12 + 4 unequal charges on the sphere S² with the Coulomb repulsion 1/r

16 classical particles lie on the unit sphere in ℝ³: 12 of kind A with charge q = 1 and 4 of kind B with charge q = 2. A pair at chord distance r has the energy qq′ times 1/r. Enclose the lowest total energy E₀.

Bounds are rounded outwards (lower ones down, upper ones up). Unless stated otherwise, gaps come from the printed bounds, and shares of the gap are rounded so that they add up.

With t = x·y = 1 − r²/2, two unit charges have f(t) = 1/(2 − 2t)^(1/2). The zonal polynomials of S² are P₁ = t, P₂ = (3t² − 1)/2, P₃ = (5t³ − 3t)/2, P₄ = (35t⁴ − 30t² + 3)/8, … By the addition theorem, Σ_ij z_i z_j P_k(t_ij) ≥ 0 for any weights z.

First take z = q. Then any h = Σ c_k P_k ≤ f with c₁, c₂, … ≥ 0 gives E₀ ≥ [400c₀ − 28h(1)]/2, as Σq = 20 and Σq² = 28. That is the Delsarte–Yudin problem for M = 100/7 ≈ 14.286 equal particles. If their low multipoles vanished, a particle's partners would have Σ t^j = M⟨t^j⟩ − 1, with the uniform average ⟨t^j⟩, that is −1, 3.7619, −1, 1.8571, −1, 1.0408, … The best h of degree m touches f at the nodes t of their Gauss or Radau rule, with weights w, and proves 14 Σ w f. The table uses the unrounded t and w.
m | t (w) | f(t) | lower bound
1 | −0.075 (13.29) | 0.6819 | 126.8
2 | −1 (3.25), 0.225 (10.03) | 0.5000, 0.8031 | 135.56
3 | −0.624 (6.37), 0.430 (6.92) | 0.5548, 0.9366 | 140.17
4 | −1 (1.33), −0.395 (6.34), 0.506 (5.62) | 0.5000, 0.5986, 1.006 | 141.51
5 | −0.849 (2.74), −0.251 (5.47), 0.533 (5.07) | 0.5200, 0.6322, 1.034 | 141.841

A single h touches f at the same t for all pairs, whatever their charges. Instead give pairs of the kinds a and b their own h_ab = c_ab + Σ G_k[a, b] P_k ≤ f. If the matrices G_k are positive semidefinite, each multipole term T_k = ½ Σ_ij q_i q_j G_k[a_i, a_j] P_k(t_ij) is nonnegative, and E is a constant plus Σ_pairs qq′(f − h_ab) + Σ T_k. A certificate of degree 4, checked in interval arithmetic, is
h_AA = 0.84819 + 0.5832 P₁ + 0.3549 P₂ + 0.1865 P₃ + 0.0666 P₄
h_AB = 0.83635 + 0.5388 P₁ + 0.2979 P₂ + 0.1328 P₃ + 0.0373 P₄
h_BB = 0.82189 + 0.4978 P₁ + 0.2501 P₂ + 0.0951 P₃ + 0.0209 P₄
The G_k pass an exact positivity test, with determinants 1.2×10⁻⁵, 1.6×10⁻⁵, 0.00010, 6.5×10⁻⁷. The constant is qq′c_ab for each pair, less ½q² Σ_k G_k[a, a] for each particle:
E₀ ≥ 66 × 0.84819 + 96 × 0.83635 + 24 × 0.82189 − 6 × 1.1912 − 8 × 0.8639 = 141.9371.

Semidefinite programs give the best certificates. The middle columns are the dual optimum's nearest shell with at least 0.05 partners, as t (partners), and are uncertified.
degree | A around A | A around B | B around B | lower bound | seconds
1 | −0.032 (11) | −0.087 (12) | −0.145 (3) | 126.8 | 0.08
2 | 0.285 (8.71) | 0.206 (8.36) | 0.119 (2.71) | 135.70 | 0.1
4 | 0.6 (4.47) | 0.47 (5.15) | 0.319 (1.57) | 141.943 | 0.2
5 | 0.652 (3.44) | 0.49 (5.36) | 0.304 (1.19) | 142.461 | 0.2
6 | 0.649 (3.18) | 0.508 (5.59) | 0.322 (0.65) | 142.5315 | 0.3
10 | 0.644 (2.94) | 0.517 (6.08) | −0.332 (2.99) | 142.5518 | 0.5
18 | 0.644 (2.94) | 0.517 (6.08) | −0.332 (2.99) | 142.5518 | 1.0

The best of 800 numerical descents (point group D2) has its nearest pairs in these ranges (up to four in a row).
pairs | t (partners) | energy of all such pairs
A around A | 0.68 to 0.63 (3.33), 0.03 to −0.004 (1.67), −0.07 to −0.09 (1.33), −0.18 (0.33) | 51.9699
A around B | 0.54 to 0.47 (5), −0.14 to −0.24 (4), −0.31 (1), −0.67 (1) | 74.8211
B around B | 0.34 (1), −0.43 (1), −0.91 (1) | 15.7908
So 142.5518 ≤ E₀ ≤ 142.5818. Relative to the correlation energy (the 43.42 saved over random positions), the gap is 1.7% with a single h of degree 5, and with matrices 36% at degree 1, 16% at 2, 1.5% at 4, 0.28% at 5, 0.12% at 6, 0.069% at 10 and 0.069% at 18.

From unrounded values, the last gap comes from f − h on AB pairs (26%), f − h on BB pairs (25%), f − h on AA pairs (16%), T₆ (14%) and other terms, each no larger (19% in all). In the degree-18 certificate, the top eigenvectors of G₁, G₂, …, times the charges, weight a B 1.8, 1.59, 1.31, 0.95, 0.44, −0.37 times as much as an A, against the charge ratio 2.